55 electrons in a two-dimensional parabolic dot

N = 55 electrons have H = Σ½(pᵢ² + rᵢ²) + ΣV(rᵢⱼ) on ℝ², in oscillator units, with V = 0.25/r for each of 1485 pair distances r. The ratio of the oscillator length to the effective Bohr radius is thus 0.25. E is the ground-state energy.

Bounds are rounded outwards (lower ones down, upper ones up), and the constants in the Onsager bound in the safe direction. Gaps come from the printed numbers.

Filling shells gives 2 × 1 + 4 × 2 + 6 × 3 + 8 × 4 + 10 × 5 + 12 × 6 + 13 × 7 = 273 for V = 0, of which 272 is internal. Keeping fractions x of the internal kinetic energy and y of the trap leaves 272√(xy).

Tangent: convexity in r² gives 1/r ≥ 3/(2 × 3.5) − r²/(2 × 3.5³). Over 1485 pairs that uses 55 × 0.25/3.5³ = 0.32070 of the trap, so E ≥ 1 + 272√0.67930 + 556.875/3.5, at least 384.28.

Pairs: give them 0.02 of the kinetic energy and 0.34 of the trap, as 0.04p²/55 + 0.34r²/110 + 0.25/r each. Its levels are certified to be at least 0.1118 if even and 0.1119 if odd, and the Young diagram [2²⁷,1] allows the most even pairs, (1485 − 702)/2 = 391.5. So E ≥ 1 + 272√(0.98 × 0.66) + 391.5 × 0.1118 + 1093.5 × 0.1119 ≥ 385.88. Giving them everything, as Hall and Post do, yields 287.02.

Onsager: centre a countercharge 55 on the centre of mass, ρ = 0, with surface density ∝ √(4.35² − ρ²). In the plane its potential is at least 41.25π(1 − ρ²/37.845)/4.35, and its self-energy is 907.5π/4.35. Spreading each electron on a sphere of radius 4.35/√165 costs at most √165/4.35. As field energy is positive, ΣV + 0.39360 × ½Σρᵢ² ≥ 0.25 × (983.101 − 162.411) up to rounding, so E ≥ 1 + 272√0.60640 + 205.172, at least 417.98.

From above, average the C(14, 13) determinants of least quanta at internal frequency Ω. By relative quanta q, with 1/r in units of √(πΩ/2):
q | pairs | ⟨1/r⟩ | product
0 | 8503/128 | 1 | 66.430
1 | 17787/64 | 1/2 | 138.961
2 | 53427/512 | 1/2 | 52.175
3 | 79035/256 | 3/8 | 115.774
4 | 48875/512 | 3/8 | 35.797
5 | 15885/64 | 5/16 | 77.563
6 | 17535/256 | 5/16 | 21.405
7 | 20385/128 | 35/128 | 43.547
8 | 9945/256 | 35/128 | 10.622
9 | 2475/32 | 63/256 | 19.034
10 | 7887/512 | 63/256 | 3.791
11 | 5643/256 | 231/1024 | 4.973
12 | 1287/512 | 231/1024 | 0.567
The sum is 590.639, so the energy is 1 + 136(Ω + 1/Ω) + 185.064√Ω, and Ω = 0.75 gives E ≤ 444.61.

Relative to the shift 444.61 − 273, the gaps are 35% for the tangent, 34% for pairs and 16% for Onsager, so 417.98 ≤ E ≤ 444.61.

For other N:
N | free | tangent point | tangent bound | radius | Onsager | Ω | upper
27 | 95 | 2.9 | 126.32 | 3.7 | 132.07 | 0.79 | 142.83
54 | 266 | 3.5 | 373.66 | 4.35 | 405.99 | 0.75 | 432.02
56 | 280 | 3.5 | 394.96 | 4.35 | 430.05 | 0.75 | 457.29
110 | 770 | 4.2 | 1146.07 | 5.2 | 1291.99 | 0.71 | 1355.40